Casimir bounds for Cr₄Ni₄ as a pair of butterflies linked at the wing tips

Sites 1, 2, 5, 6 are Cr³⁺ (s = 3/2); sites 3, 4, 7, 8 are Ni²⁺ (s = 1). H = Σ J Sᵢ·Sⱼ over 12 bonds (model values, cm⁻¹):
J = 8 on 1–3, 1–4, 2–3, 2–4, 5–7, 5–8, 6–7, 6–8
J = 4 on 1–2, 5–6
J = −4 on 3–7, 4–8
Bound E₀, the lowest of its 20,736 energies, by splitting H into solvable pieces.

Bounds are rounded outwards (lower ones down, upper ones up). Gaps, the slack and its shares come from the printed numbers.

If H is a sum of pieces, E₀ is at least the sum of their lowest eigenvalues. S(A) sums the spins on the sites A, so S(A)² = Σ s(s+1) + 2Σ Sᵢ·Sⱼ. Two such spins of sizes a and b, coupled to c (written a ⊗ b → c), have S(A)·S(B) = [c(c+1) − a(a+1) − b(b+1)]/2. Images are under the 16 symmetries generated by (5 6), (3 4)(7 8), (1 2) and (1 5)(2 6)(3 7)(4 8).

Minimizing each bond, E₀ ≥ −2×4×(3/2)×(3/2 + 1) − 8×8×1×(3/2 + 1) − 2×4×1×1 = −198. That would need S₁·S(2,3,4) = −3.75 − 2×2.5 = −8.75, below its minimum −6.75.

A star is a site with some of its neighbours. A linear program shares the couplings among stars:
  2 S₁·S(2,3,4) ≥ −2×(3/2)×(7/2 + 1) = −13.5; likewise S₂·S(1,3,4), S₅·S(6,7,8) and S₆·S(5,7,8)
  6 S₃·S(1,2) ≥ −6×1×(3 + 1) = −24; likewise S₄·S(1,2), S₇·S(5,6) and S₈·S(5,6)
  −4 S₃·S₇ ≥ −4×1×1 = −4; likewise S₄·S₈
Pairs in several pieces get their full J: 2×2 = 4 on 1–2; 6 + 2 = 8 on 1–3 (and pairs equivalent by symmetry). So E₀ ≥ −4×13.5 − 4×24 − 2×4 = −158. No weights do better: ⟨Sᵢ·Sⱼ⟩ = −2.75 on 1–2, 5–6; −2 on 1–3, 1–4, 2–3, 2–4, 5–7, 5–8, 6–7, 6–8; 1 on 3–7, 4–8 obeys all such inequalities at this energy. But it makes S(1,2,3)² = 9.5 + 2×(−2.75 − 2×2) = −4, below its minimum 0.

Adding triangles:
  S(1,2,3)² ≥ 0; likewise S(1,2,4)², S(5,6,7)² and S(5,6,8)²
  6 S₃·S(1,2) ≥ −6×1×(3 + 1) = −24; likewise S₄·S(1,2), S₇·S(5,6) and S₈·S(5,6)
  −4 S₃·S₇ ≥ −4×1×1 = −4; likewise S₄·S₈
Pairs in several pieces get their full J: 2×2 = 4 on 1–2; 6 + 2 = 8 on 1–3 (and pairs equivalent by symmetry). Subtract the squares' s(s+1) terms, 8×3.75 + 4×2 = 38. So E₀ ≥ −4×24 − 2×4 − 38 = −142. Bicliques such as S(1,2)·S(3,4) gain nothing.

S(A)², S(B)² and S(A)·S(B) commute, so mixed pieces are solvable too, bonded or not:
  8 S(1,2)·S(3,4) + 2 S(1,2)² is least at 3 ⊗ 2 → 1: 8×(−8) + 2×12 = −40 [2 images]
  −4 S₃·S₇ ≥ −4×1×1 = −4; likewise S₄·S₈
Subtract the squares' s(s+1) terms, 8×3.75 = 30. So E₀ ≥ −2×40 − 2×4 − 30 = −118.

Any state's mean energy bounds E₀ from above. A collinear state with 3, 4, 7, 8 down frustrates 1–2, 5–6 and gives −8×12 − 2×4 + 2×9 = −86. In a coupled state Sᵢ acts as gᵢS(A) (projection theorem), with g = 1 at first. Joining A to B adds the energy K times the product S(A)·S(B), where K = Σ J gᵢgⱼ over the bonds between them:
  Align S(1,2) to 3: g = 1/2, inner bonds 4×2.25 = 9.
  Align S(3,4) to 2: g = 1/2.
  Align S(5,6) to 3: g = 1/2, inner bonds 4×2.25 = 9.
  Align S(7,8) to 2: g = 1/2.
  S(5,6) with S(7,8), 3 ⊗ 2 → 1: product (2 − 12 − 6)/2 = −8, K = 4×8×(1/2)×(1/2) = 8, energy −64; g scales by (12 − 8)/2 = 2 and −1.
  S(1,2) with S(3,4), 3 ⊗ 2 → 1: product (2 − 12 − 6)/2 = −8, K = 4×8×(1/2)×(1/2) = 8, energy −64; g scales by (12 − 8)/2 = 2 and −1.
  S(1,2,3,4) with S(5,6,7,8), 1 ⊗ 1 → 2: product (6 − 2 − 2)/2 = 1, K = −2×4×(−1/2)×(−1/2) = −2, energy −2.
So E₀ ≤ 2×9 − 2×64 − 2 = −112, with S = 2.

method | certified E₀ | relative gap to −113.72
12 bonds | ≥ −198.00 | 74%
+ 32 stars | ≥ −158.00 | 39%
+ 4 triangles | ≥ −142.00 | 25%
+ 2 bicliques | ≥ −142.00 | 25%
4 pieces as above | ≥ −118.00 | 3.8%
SDP, ⟨O†O⟩ ≥ 0 for O linear in the spins (7 moments, <0.1 s) | ≥ −161.28 | 42%
SDP, O quadratic (67 moments, <0.1 s) | ≥ −113.95 | 0.20%
collinear | ≤ −86.00 | 24%
coupled | ≤ −112.00 | 1.5%
diagonalization (blocks ≤ 601, 0.2 s) | −113.73 to −113.72 | 0

Uncertified ⟨Sᵢ·Sⱼ⟩, averaged over images, in the ground state (coupled state in brackets): 2.25 (2.25) on 1–2, −1.98 (−2.00) on 1–3, 0.62 (0.25) on 3–7. The last split's slack, −113.72 + 118 = 4.28, divides among its pieces by how far their means in that state (from unrounded correlations) exceed their minima:
piece | mean | minimum | share with images
−4 S₃·S₇ | −2.5 | −4 | 70%
8 S(1,2)·S(3,4) + 2 S(1,2)² | −39.37 | −40 | 29%
Rounding makes the shares total 99%.

Diagonalization finds S = 2 for the ground state. It puts other total spins, led by 1, above −109.97, so at least 3.75 cm⁻¹ higher.